Casimir inequalities for a spin-(½, 1, ½, ½) Heisenberg strip with four sites, three squares and one pendant spin per cell

Each cell n ∈ ℤ has spins aₙ, bₙ, cₙ and dₙ of lengths ½, 1, ½ and ½ (ħ = 1), and

H = Σₙ [aₙ·bₙ + aₙ·cₙ + dₙ·aₙ₊₁ + cₙ·dₙ + cₙ·cₙ₊₁ + dₙ·dₙ₊₁].

Bound the ground-state energy per cell, e, in exact rationals by adding angular momenta.

Bounds and percentage ranges are rounded outwards (lower ends down, upper ends up), but a fraction's decimal after ≈ is rounded to the nearest. The gap and percentages come from the printed bounds.

Averaged over n, let x = ⟨aₙ·bₙ⟩, y = ⟨aₙ·cₙ + dₙ·aₙ₊₁⟩/2, z = ⟨cₙ·dₙ⟩ and u = ⟨cₙ·cₙ₊₁ + dₙ·dₙ₊₁⟩/2, so that e = x + 2y + z + 2u. A block here is two groups of spins, with one coupling inside each and one between them. The pairs in a group of total length A add up to [A(A + 1) − Σs(s + 1)]/2, and groups of lengths A ≥ B have a scalar product in [−B(A + 1), AB]. A block's lowest level, averaged over its images under the lattice's symmetries, is a linear inequality on the means, and a linear program combines these.

Single bonds give x ≥ −1, y ≥ −3/4, z ≥ −3/4 and u ≥ −3/4, so e ≥ −1 − 3/2 − 3/4 − 3/2 = −19/4 = −4.75.

Blocks of three spins:
- a₁·(b₁ + c₁) ≥ −½×(3/2 + 1), so x + y ≥ −5/4 (the last optimum had −7/4).
- a₂·(d₁ + c₂) ≥ −½×(1 + 1), so y ≥ −1/2 (was −3/4).
- c₁·(d₁ + c₂) ≥ −½×(1 + 1), so z + u ≥ −1 (was −3/2).
- c₂·(c₁ + c₃) ≥ −½×(1 + 1), so u ≥ −1/2 (was −3/4).
Then e = (x + y) + y + (z + u) + u ≥ −5/4 − 1/2 − 1 − 1/2 = −13/4 = −3.25. An optimal point is x = −3/4, y = −1/2, z = −1/2, u = −1/2.

Blocks of four spins:
- a₂·(d₁ + b₂ + c₂) ≥ −½×(2 + 1), so x + 2y ≥ −3/2 (was −7/4).
- c₂·(c₁ + d₂ + c₃) ≥ −½×(3/2 + 1), so z + 2u ≥ −5/4 (was −3/2).
Then e = (x + 2y) + (z + 2u) ≥ −3/2 − 5/4 = −11/4 = −2.75. An optimal point is x = −1, y = −1/4, z = −3/4, u = −1/4. Such blocks of five or six gain nothing in x, y, z and u alone.

All two-group blocks of up to six among nine consecutive spins (ordered a₁, b₁, c₁, d₁, a₂, …), with 21 unknowns, stay at −11/4.

From above, take products of blocks in which two groups at full length are coupled to their least total spin. The projection theorem gives the moments, and a bond between blocks has their product. Periods of 1 and 2 cells were searched.
- Single spins, repeated every two cells: point a₁, d₁, b₂, c₂ up and b₁, c₁, a₂, d₂ down. Then x = −1/2, y = −1/4, z = −1/4 and u = −1/4, so e ≤ −7/4 = −1.75.
- Pairs, repeated every two cells: couple b₁ with a₁ to total spin ½, pointing up, so that ⟨a₁·b₁⟩ = −1, ⟨bᶻ₁⟩ = 2/3 and ⟨aᶻ₁⟩ = −1/6; likewise b₂ with a₂, pointing down; point c₁, d₂ up and d₁, c₂ down. Then x = −1, y = −1/12, z = −1/4 and u = −1/4, so e ≤ −23/12 ≈ −1.9167.
- Up to five spins, repeated every two cells: couple d₁ + b₂ + c₂ (spin 2) with a₂ to total spin 3/2, pointing down, so that, for example, ⟨a₂·b₂⟩ = −3/4, ⟨d₁·a₂⟩ = −3/8, ⟨bᶻ₂⟩ = −9/10, ⟨dᶻ₁⟩ = −9/20 and ⟨aᶻ₂⟩ = 3/10; likewise d₂ + b₃ + c₃ with a₃, pointing up. Then x = −3/4, y = −3/8, z = −81/400 and u = −81/400, so e ≤ −843/400 = −2.1075.

Numerically, locally translation-invariant density matrices on 10 spins certify e ≥ −2.555 (0.9 s for the best cluster tried), and a matrix-product state of bond dimension 32 certifies e ≤ −2.459 (2 s). The gap between the rational bounds −11/4 and −843/400 is 0.643, about 26% of |e| ≈ 2.459. By the numerical bounds, the rational lower bound's own error is 30 to 46% of that gap.

The matrix-product state has x = −0.869, y = −0.274, z = −0.377 and u = −0.333 (uncertified). Its excess over −11/4, which includes its own error, is the sum of each inequality's slack times its multiplier:

inequality | slack | multiplier | product
x + 2y ≥ −3/2 | 0.083 | 1 | 0.083
z + 2u ≥ −5/4 | 0.207 | 1 | 0.207

These products, from the rounded means, add up to 0.290.

With coupling J on the u bonds, e = x + 2y + z + 2Ju. The inequalities above give:

J | optimal x, y, z, u | e ≥
0 to 1 | −1, −1/4, −3/4, −1/4 | −9/4 − (1/2)J
1 to 4 | −1, −1/4, −1/4, −1/2 | −7/4 − J